Bounds on ground-state correlations in the t–J model on the square lattice of columnar dimers at n = 2/3

Spin-½ electrons move on an infinite two-dimensional lattice with sites A and B in each cell, and the operators c are projected so that no site is doubly occupied. Each cell's bonds, with the far end's cell offset in brackets, are of three types:
  α (dimers): A–B, with t = 1, J = 1.5
  β (between dimers): B–A(1,0), with t = 0.7, J = 0.73
  γ (between dimers): A–A(0,1), B–B(0,1), with t = 0.7, J = 0.73
Each site has four bonds.

  H = Σ_bonds [−t T_ij + J(S_i·S_j − (1/4) n_i n_j)],

with T_ij = Σ_σ (c†_iσ c_jσ + h.c.), n_i = n_i↑ + n_i↓ and S_i the spin at i. There are n = 2/3 electrons per site, or 4/3 per cell, and e is the ground-state energy per site. What can be proved about ⟨S(A00)·S(A01)⟩ and ⟨T(B00,A10)⟩ and about other local means, in any ground state averaged over the translations and point symmetries of H? Sites are named by position, so B10 is site B of cell (1,0).

Bounds and proved ranges are rounded outwards (lower ends down, upper ends up), and a tiny safety margin can shift even round values. Percentages and ratios come from the printed numbers.

Averaging also over spin rotations changes none of the means bounded here. The state's expectation values (moments) have the given density, and obey four more kinds of constraint. Minimizing and maximizing a mean over all symmetric moments that do so is a semidefinite program, whose dual certifies the range.

Positivity: ⟨O†O⟩ ≥ 0 for every O on one bond, and for all linear combinations of the following. Operators are taken from windows: those of radius 0 to 5, counted in bonds, around the site A00 hold 1, 5, 13, 25, 41 and 61 sites. The largest supplies c_i. That of radius 1 supplies S_i; n_i; c†_i c_j; c_i c_j; ñ_i c_j; S_i c_j; S_i S_j; S_i c_l. Here a pair i, j is a bond; l is two bonds from i; ñ_i = n_i − 2/3. Adjoints and all spin components are included. Positivity is also imposed for all O on the sites A00 B00 B01 A10. These involve 744 moments and give e ≥ −1.147.

Energy: a ground state lies below every trial state. Uncorrelated sites, filled at random, have energy −0.205. A Fermi sea with one fixed spin direction on each site in a tripled cell (hardly any net spin, densities that differ by up to 0.52 on equivalent sites) gives e ≤ −0.705. Separate strips holding 7/8 of the bonds, in matrix-product states of bond dimension 120, give e ≤ −0.988. So the moments' energy is held below −0.988.

Stationarity: ⟨[H, O]⟩ = 0 for every number-conserving O. A search among O of low degree gave six independent equations with no new moments.

Stability: the state is a ground state of H − μN for some chemical potential μ, so ⟨O†[H − μN, O]⟩ ≥ 0. This is imposed for linear combinations of one-site operators from the window of radius 1. Since μ is unknown, they have to conserve N. For Hermitian O it is the sum rule ⟨[O, [H, O]]⟩ ≥ 0:
  O = n(A10) gives ⟨T(A10,B10)⟩ + 1.4⟨T(A10,A11)⟩ + 0.7⟨T(B00,A10)⟩ ≥ 0;
  O = Sᶻ(A10) gives 0.25⟨T(A10,B10)⟩ − ⟨S(A10)·S(B10)⟩ + 0.35⟨T(A10,A11)⟩ − (73/75)⟨S(A10)·S(A11)⟩ + 0.175⟨T(B00,A10)⟩ − (73/150)⟨S(B00)·S(A10)⟩ ≥ 0.

The table has the proved ranges as constraints are added, and then as some are weakened again.
constraints | ⟨S(A00)·S(A01)⟩ | ⟨T(B00,A10)⟩ | seconds
single bonds and energy | −0.501 to 0.158 | −0.667 to 0.667 | <0.1
positivity and energy | −0.283 to 0.092 | −0.206 to 0.667 | 4
+ stationarity | −0.283 to 0.092 | −0.206 to 0.667 | 4
+ stability | −0.283 to 0.092 | −0.206 to 0.667 | 4
all four, with the mean-field ceiling −0.705 | −0.327 to 0.148 | −0.507 to 0.667 | 4
no energy ceiling | −0.334 to 0.152 | −0.519 to 0.667 | 3
no energy ceiling and no stability | −0.334 to 0.167 | −0.667 to 0.667 | 3
For ⟨S(A00)·S(A01)⟩, stationarity leaves the range as it is. With no ceiling it is 1.3 times as wide. For ⟨T(B00,A10)⟩, stationarity leaves the range as it is. With no ceiling it is 1.4 times as wide, and there stability cuts 11% of the range.

With all constraints, the proved ranges are these, beside uncertified values.
mean | bonds apart | proved range | best trial state | mean field
⟨T(B00,A10)⟩ | 1 | −0.206 to 0.667 | 0.136 | 0.260
⟨T(A00,A01)⟩ | 1 | −0.018 to 0.623 | 0.368 | 0.132
⟨T(A00,B00)⟩ | 1 | −0.117 to 0.667 | 0.425 | 0.508
⟨T(B00,A11)⟩ | 2 | −0.417 to 0.448 | 0.0001 | −0.032
⟨S(A00)·S(A01)⟩ | 1 | −0.283 to 0.092 | −0.058 | −0.045
⟨S(A00)·S(B00)⟩ | 1 | −0.445 to 0.075 | −0.299 | −0.051
⟨S(B00)·S(A10)⟩ | 1 | −0.394 to 0.130 | −0.023 | −0.033
⟨S(B00)·S(A11)⟩ | 2 | −0.308 to 0.160 | 0.002 | −0.006
⟨S(A00)·S(A02)⟩ | 2 | −0.460 to 0.164 | −0.006 | −0.041
⟨S(B00)·S(A01)⟩ | 2 | −0.277 to 0.156 | −0.021 | −0.008
⟨n(A00) n(B00)⟩ | 1 | 0.333 to 0.617 | 0.439 | 0.372
⟨n(B00) n(A10)⟩ | 1 | 0.333 to 0.616 | 0.434 | 0.444
⟨n(A00) n(A01)⟩ | 1 | 0.333 to 0.597 | 0.407 | 0.409
⟨n(B00) n(B10)⟩ | 2 | 0.333 to 0.667 | 0.440 | 0.487
⟨n(A00) n(A02)⟩ | 2 | 0.222 to 0.667 | 0.428 | 0.422
⟨n(B00) n(A11)⟩ | 2 | 0.333 to 0.656 | 0.444 | 0.431

The sign of the spin correlation is left open for ⟨S(A00)·S(A01)⟩, ⟨S(A00)·S(B00)⟩, ⟨S(B00)·S(A10)⟩, ⟨S(B00)·S(A11)⟩, ⟨S(A00)·S(A02)⟩ and ⟨S(B00)·S(A01)⟩. The ranges exclude none of the mean-field values. The energy itself is known to 20% of the 0.783 gained over the uncorrelated sites: −1.147 ≤ e ≤ −0.988.